A massless particle in a wine-bottle well in one dimension: local-energy bounds for a nonlocal operator

In the continuum in one dimension (ħ = c = 1), H = |p| + V(r), where |p| = √(−∇²), r = |x| and V = −12(1 + 2r²)e^(−r²). Bound the lowest level E for even parity and odd parity. Gaps are relative to the binding energy.

Bounds are rounded outwards (lower ones down, upper ones up). Gaps come from the printed numbers.

Dividing out x turns the odd sector into the radial problem in D = 3 dimensions, and the even one has D = 1. The kernel of |p| is negative off the diagonal, so Barta's inequality survives: E ≥ inf L, with L = V + (|p|ψ)/ψ, for any positive ψ. Take ψ = z^h Q(z), with z = a²/(a² + r²), h = (D + 1)/2 and a polynomial Q. Since z^h is the Poisson kernel, |p| acts on it by a derivative in a, and further derivatives give |p|z^(h+j) = z^h Tⱼ(z)/a, with T₀ = 2hz − 1 and Tⱼ₊₁ = Tⱼ + [Tⱼ/2 − (1 − z)(hTⱼ + zTⱼ′)]/(h + j). For each number of terms, a is chosen anew and linear programs choose Q, which is rounded to integers, and interval arithmetic proves each infimum. The tables show L at a few radii, the Ritz upper bound from the same functions, and the gap between the two bounds.

For even parity, D = 1, and the recursion starts with T₀ = −1 + 2z, T₁ = −1/2 − 2z + 4z², T₂ = −3/8 − 3z/4 − 3z² + 6z³ and T₃ = −5/16 − z/2 − z² − 4z³ + 8z⁴.
- a = 1.5 and Q = 1 give L = V + (−2 + 4z)/3 ≥ −14.2, tightest at r ≈ 0.73. This ψ has ⟨|p|⟩ = 1/3 and ⟨V⟩ ≈ −10.916.
- a = 0.8 and Q = 5 − 4z give L = V + (−15 + 90z − 80z²)/(4Q) ≥ −13.64, tightest at r ≈ 0.74.
- a = 1 and Q = 1 + 38z − 34z² give L = V + (−29 − 194z + 1016z² − 816z³)/(4Q) ≥ −13.46, tightest at r ≈ 0.77.
- a = 1.5 and Q = 14 − 88z + 177z² − 100z³ give L = V + (−41 + 970z − 6264z² + 11696z³ − 6400z⁴)/(12Q) ≥ −13.17, tightest at r ≈ 0.76.
- a = 1 and Q = 83 − 848z + 3180z² − 5060z³ + 3629z⁴ − 976z⁵ give L ≥ −12.84, tightest at r ≈ 0 and 0.76.
terms | L(0.12) | L(0.4) | L(0.8) | L(1.5) | L(4) | lower | upper | gap | lower bound's time
1 | −11.5 | −12.9 | −14.1 | −7.0 | −0.5 | −14.2 | −10.58 | 29% | 6 ms
2 | −12.97 | −12.69 | −13.59 | −6.90 | −0.60 | −13.64 | −11.868 | 14% | 0.1 s
3 | −12.84 | −12.44 | −13.44 | −7.39 | −2.97 | −13.46 | −12.488 | 7.7% | 0.2 s
4 | −12.85 | −12.44 | −13.15 | −9.81 | 0.06 | −13.17 | −12.533 | 5.0% | 0.3 s
6 | −12.79 | −12.80 | −12.83 | −12.45 | 0.10 | −12.84 | −12.665 | 1.4% | 0.8 s
With up to eight terms Ritz reaches −12.676, which leaves a gap of 1.3% of the binding energy, itself about 12.7.

For odd parity, D = 3, and the recursion starts with T₀ = −1 + 4z, T₁ = −1/4 − 2z + 6z², T₂ = −1/8 − z/2 − 3z² + 8z³ and T₃ = −5/64 − z/4 − 3z²/4 − 4z³ + 10z⁴.
- a = 1.2 and Q = 1 give L = V + (−5 + 20z)/6 ≥ −13, tightest at r ≈ 0.77. This ψ has ⟨|p|⟩ = 5/4 and ⟨V⟩ ≈ −11.361.
- a = 0.8 and Q = 5 − 4z give L = V + (−5 + 35z − 30z²)/Q ≥ −12.77, tightest at r ≈ 0.79.
- a = 0.6 and Q = 9 − 18z + 10z² give L = V + (−115 + 1340z − 2760z² + 1600z³)/(12Q) ≥ −12.59, tightest at r ≈ 0.79.
- a = 1.5 and Q = 8 − 42z + 71z² − 36z³ give L = V + (−57 + 1432z − 7008z² + 11392z³ − 5760z⁴)/(24Q) ≥ −12.27, tightest at r ≈ 0.79.
- a = 1 and Q = 83 − 790z + 2805z² − 4398z³ + 3170z⁴ − 865z⁵ give L ≥ −12, tightest at r ≈ 0.80.
terms | L(0.15) | L(0.4) | L(0.8) | L(2) | L(4) | lower | upper | gap | lower bound's time
1 | −9.8 | −11.3 | −13.0 | −1.9 | −0.6 | −13 | −10.11 | 24% | 6 ms
2 | −11.54 | −11.39 | −12.76 | −2.15 | −0.76 | −12.77 | −11.127 | 14% | 0.1 s
3 | −9.06 | −12.20 | −12.58 | −2.22 | −0.84 | −12.59 | −11.443 | 9.6% | 0.2 s
4 | −11.77 | −11.51 | −12.27 | −3.53 | 0.36 | −12.27 | −11.707 | 4.7% | 0.2 s
6 | −11.71 | −11.97 | −11.99 | −2.72 | 0.22 | −12 | −11.862 | 1.2% | 0.8 s
With up to eight terms Ritz reaches −11.871, which leaves a gap of 1.1% of the binding energy, itself about 11.9.

The step from even parity to odd parity is between 0.67 and 0.97.